Ground-state phase diagram of the 4-state Potts model on the hcp lattice

The infinite hcp lattice consists of the integer points (x, y, z) with x − y ≡ 0 mod 3 for even z and x − y ≡ 1 mod 3 for odd z, with metric R² = x² + xy + y² + 2z². Each site has one of 4 colours s, and H = Σ J δ(sᵢ, sⱼ), counting each pair once, with couplings labelled by symmetry class.

class | R² | example | pairs per site
1 | 3 | (0,0,0) to (1,1,0), Δz = 0 | 3
1′ | 3 | (0,0,0) to (1,0,1), Δz = ±1 | 3
8 | 17 | (0,0,0) to (3,0,2) | 6

Bound the ground-state energy per site, E₀, for all real J₁, J₁′ and J₈.

With spatial averages P = ⟨δ(sᵢ, sⱼ)⟩, the energy per site is E = 3J₁P₁ + 3J₁′P₁′ + 6J₈P₈. An inequality that holds in every state of a small cluster can be averaged over all the cluster's symmetry images. That makes it a linear constraint on these moments in any configuration, periodic or not. Below, a, b, c, … are the values on a cluster's sites, in order, and brackets give the classes of their pairs.

On the equilateral triangle a (0,0,0), b (1,1,0), c (1,0,1) [ab in class 1; ac, bc in 1′], weights 1, 1, −1 give ⟨Σ N²⟩ = 3 + 2P₁ − 4P₁′ ≥ 1, or L₁ = 1 + P₁ − 2P₁′ ≥ 0. Here N is the total weight of the sites of one colour, and 4 integers with a given sum have the least Σ N² when as equal as possible.
On the tetrahedron a (0,0,0), b (1,0,1), c (0,2,1), d (0,3,2) [bc in 1; ab, cd in 1′; da in 8], one of a = b, b = c, c = d, d ≠ a must fail. Their failure rates obey 2(1 − P₁′) + (1 − P₁) + (P₈) ≥ 1, or L₂ = 2 − P₁ − 2P₁′ + P₈ ≥ 0.
On the regular tetrahedron a (2,−1,0), b (0,0,0), c (1,1,0), d (1,0,1) [ab, ac, bc in 1; ad, bd, cd in 1′], weights 1, 1, 1, −1 give ⟨Σ N²⟩ = 4 + 6P₁ − 6P₁′ ≥ 1+1, or L₃ = 1 + 3P₁ − 3P₁′ ≥ 0.
On (0,0,0), (1,0,1), (3,0,2) [ab in 1′; bc in a further class 2, with R² = 6; ac in 8], weights −1, 1, 1 give ⟨Σ N²⟩ = 3 − 2P₁′ − 2P₈ + 2P₂ ≥ 1, or 1 − P₁′ − P₈ + P₂ ≥ 0. On (0,0,0), (1,0,1), (0,3,2) [ab in 1′; bc in a further class 4, with R² = 9; ac in 8], weights −1, 1, 1 give ⟨Σ N²⟩ = 3 − 2P₁′ − 2P₈ + 2P₄ ≥ 1, or 1 − P₁′ − P₈ + P₄ ≥ 0. On a (0,0,0), b (1,1,0), c (1,0,1), d (2,1,1), e (0,2,1) [ab, cd, ce, de in 1; ac, bc, bd, be in 1′; ae in 2; ad in 4], weights −1, −1, 1, 1, 1 give ⟨Σ N²⟩ = 5 + 8P₁ − 8P₁′ − 2P₂ − 2P₄ ≥ 1, or 2 + 4P₁ − 4P₁′ − P₂ − P₄ ≥ 0. Adding these three cancels P₂ and P₄ and leaves 4 + 4P₁ − 6P₁′ − 2P₈ ≥ 0, or L₄ = 2 + 2P₁ − 3P₁′ − P₈ ≥ 0.
On (0,0,0), (1,0,1), (1,1,2) [ab, bc in 1′; ac in a further class 5, with R² = 11], weights 1, −1, 1 give ⟨Σ N²⟩ = 3 − 4P₁′ + 2P₅ ≥ 1, or 1 − 2P₁′ + P₅ ≥ 0. On (0,0,0), (3,0,0), (0,0,2) [ac in a further class 3, with R² = 8; ab in a further class 4′, with R² = 9; bc in 8], weights −1, 1, 1 give ⟨Σ N²⟩ = 3 + 2P₈ − 2P₃ − 2P₄′ ≥ 1, or 1 + P₈ − P₃ − P₄′ ≥ 0. On the tetrahedron a (0,0,0), b (1,1,0), c (0,3,0), d (3,0,2) [ab, bc in 1; ac in 4′; bd in 5; ad, cd in 8], weights 1, −1, 1, 1 give ⟨Σ N²⟩ = 4 − 4P₁ + 4P₈ + 2P₄′ − 2P₅ ≥ 1+1, or 1 − 2P₁ + 2P₈ + P₄′ − P₅ ≥ 0. On the triangular bipyramid a (1,0,−1), b (2,−1,0), c (0,0,0), d (1,1,0), e (1,0,1) [bc, bd, cd in 1; ab, ac, ad, be, ce, de in 1′; ae in 3], weights −1, 1, 1, 1, −1 give ⟨Σ N²⟩ = 5 + 6P₁ − 12P₁′ + 2P₃ ≥ 1, or 2 + 3P₁ − 6P₁′ + P₃ ≥ 0. Adding these four cancels P₃, P₄′ and P₅ and leaves L₅ = 5 + P₁ − 8P₁′ + 3P₈ ≥ 0.
On (0,0,0), (1,0,1), (3,0,2) [ab in 1′; bc in 2; ac in 8], weights 1, 1, −1 give ⟨Σ N²⟩ = 3 + 2P₁′ − 2P₈ − 2P₂ ≥ 1, or 1 + P₁′ − P₈ − P₂ ≥ 0. On the regular octahedron a (0,0,0), b (1,1,0), c (−1,2,0), d (1,0,1), e (−1,1,1), f (0,2,1) [ab, ac, bc, de, df, ef in 1; ad, ae, bd, bf, ce, cf in 1′; af, be, cd in 2], unit weights give ⟨Σ N²⟩ = 6 + 12P₁ + 12P₁′ + 6P₂ ≥ 4+4+1+1, or −2 + 6P₁ + 6P₁′ + 3P₂ ≥ 0. Adding these two with weights 3 and 1 cancels P₂ and leaves L₆ = 1 + 6P₁ + 9P₁′ − 3P₈ ≥ 0.

These, with the obvious P₁ ≥ 0, 1 − P₁ ≥ 0, P₁′ ≥ 0, P₈ ≥ 0 and 1 − P₈ ≥ 0, enclose a polytope with 14 vertices. As E is linear, its least value at a vertex bounds E₀ from below.

vertex | k with Lₖ = 0 | P₁ | P₁′ | P₈ | E
I | 1, 2, 4 | 1 | 1 | 1 | 3J₁ + 3J₁′ + 6J₈
II | – | 1 | 0 | 1 | 3J₁ + 6J₈
III | 2 | 1 | 1/2 | 0 | (6J₁ + 3J₁′)/2
IV | – | 1 | 0 | 0 | 3J₁
V | 1, 3, 5 | 1/3 | 2/3 | 0 | J₁ + 2J₁′
VI | 6 | 1/3 | 0 | 1 | J₁ + 6J₈
VII | 3, 4 | 0 | 1/3 | 1 | J₁′ + 6J₈
VIII | 3 | 0 | 1/3 | 0 | J₁′
IX | 6 | 0 | 2/9 | 1 | (2J₁′ + 18J₈)/3
X | 1, 2, 5 | 2/3 | 5/6 | 1/3 | (4J₁ + 5J₁′ + 4J₈)/2
XI | 1, 3, 4 | 1/3 | 2/3 | 2/3 | J₁ + 2J₁′ + 4J₈
XII | 6 | 0 | 0 | 1/3 | 2J₈
XIII | – | 0 | 0 | 0 | 0
XIV | 2, 5 | 3/5 | 7/10 | 0 | (18J₁ + 21J₁′)/10

Periodic structures realize these:
I: colour 1 everywhere.
II: colour 1 where z ≡ 1 mod 2; otherwise colour 2 (2-site cell).
III: colour 1 where z ≡ 0, 3 mod 4; otherwise colour 2 (4-site cell).
IV: colour 1 where z ≡ 1 mod 4; colour 2 for 0; colour 3 for 3; otherwise colour 4 (4-site cell).
V: colour 1 where x − y ≡ 0, 1 mod 9; colour 2 for 3, 4; otherwise colour 3 (6-site cell).
VI: colour 1 where 2x + 3z ≡ 1 mod 6; colour 2 for 4; colour 3 for 0, 2; otherwise colour 4 (6-site cell).
VII: colour 1 where x + y ≡ 0 mod 3; colour 2 for 1; otherwise colour 3 (6-site cell).
VIII: colour 1 where 2x − z ≡ 0, 1 mod 6; colour 2 for 3, 4; otherwise colour 3 (6-site cell).
IX: colour 1 where 2x + 3z ≡ 0 mod 6; colour 2 for 3; colour 3 for 1, 4; otherwise colour 4 (6-site cell).
X: colour 1 where x − y ≡ 0, 1, 3, 4 mod 12; otherwise colour 2 (8-site cell).
XI: colour 1 where y ≡ 0, 1 mod 4; otherwise colour 2 (8-site cell).
XII: colour 1 where y + 2z ≡ 0 mod 4; colour 2 for 2; colour 3 for 3; otherwise colour 4 (8-site cell).
XIII: colour 1 at (0,0,0), (0,2,1); colour 2 at (0,3,0), (2,1,1); colour 3 at (3,0,0), (1,0,1); otherwise colour 4, with periods (0,0,2), (2,2,0), (−2,4,0) (8-site cell).

No structure was found for XIV, so the bounds do not meet everywhere. At J₁ = 0, J₁′ = −1, J₈ = 1, for example, XIV and V give −21/10 ≤ E₀ ≤ −2, a gap of 1.3% of the range of the realized vertices' energies, −2 to 6. A realized vertex is a ground state wherever no adjacent vertex (in brackets) is lower, for example:
VII: 3J₁ + 2J₁′ ≥ 0 (I), J₈ ≤ 0 (VIII), J₁′ ≤ 0 (IX), J₁ + J₁′ ≥ 2J₈ (XI).
VIII: J₁ + J₁′ ≥ 0 (V), J₈ ≥ 0 (VII), J₁′ ≤ 0 (XIII).
IX: 3J₁ ≥ 2J₁′ (VI), J₁′ ≥ 0 (VII), J₁′ + 6J₈ ≤ 0 (XII).
X: 2J₁ + J₁′ + 8J₈ ≥ 0 (I), 2J₁ + J₁′ + 4J₈ ≤ 0 (V), J₁ + 2J₁′ + 10J₈ ≤ 0 (XIV).
XI: 2J₁ + J₁′ + 2J₈ ≥ 0 (I), J₈ ≤ 0 (V), 2J₈ ≥ J₁ + J₁′ (VII).
XII: J₁ + 4J₈ ≥ 0 (VI), J₁′ + 6J₈ ≥ 0 (IX), J₈ ≤ 0 (XIII).
XIII: J₁ ≥ 0 (IV), J₁′ ≥ 0 (VIII), J₈ ≥ 0 (XII).

The last table starts from the box in which each moment has its own range, and admits the Lₖ by cluster size. It counts the region's vertices and those that a structure realizes. The searches whose results were kept took 0.2 s.

inequalities | vertices | realized | relative volume
none | 8 | 4 | 1.50
up to 3 sites | 8 | 4 | 1.13
up to 4 sites | 11 | 8 | 1.02
up to 5 sites | 12 | 10 | 1.01
up to 6 sites | 14 | 13 | 1.00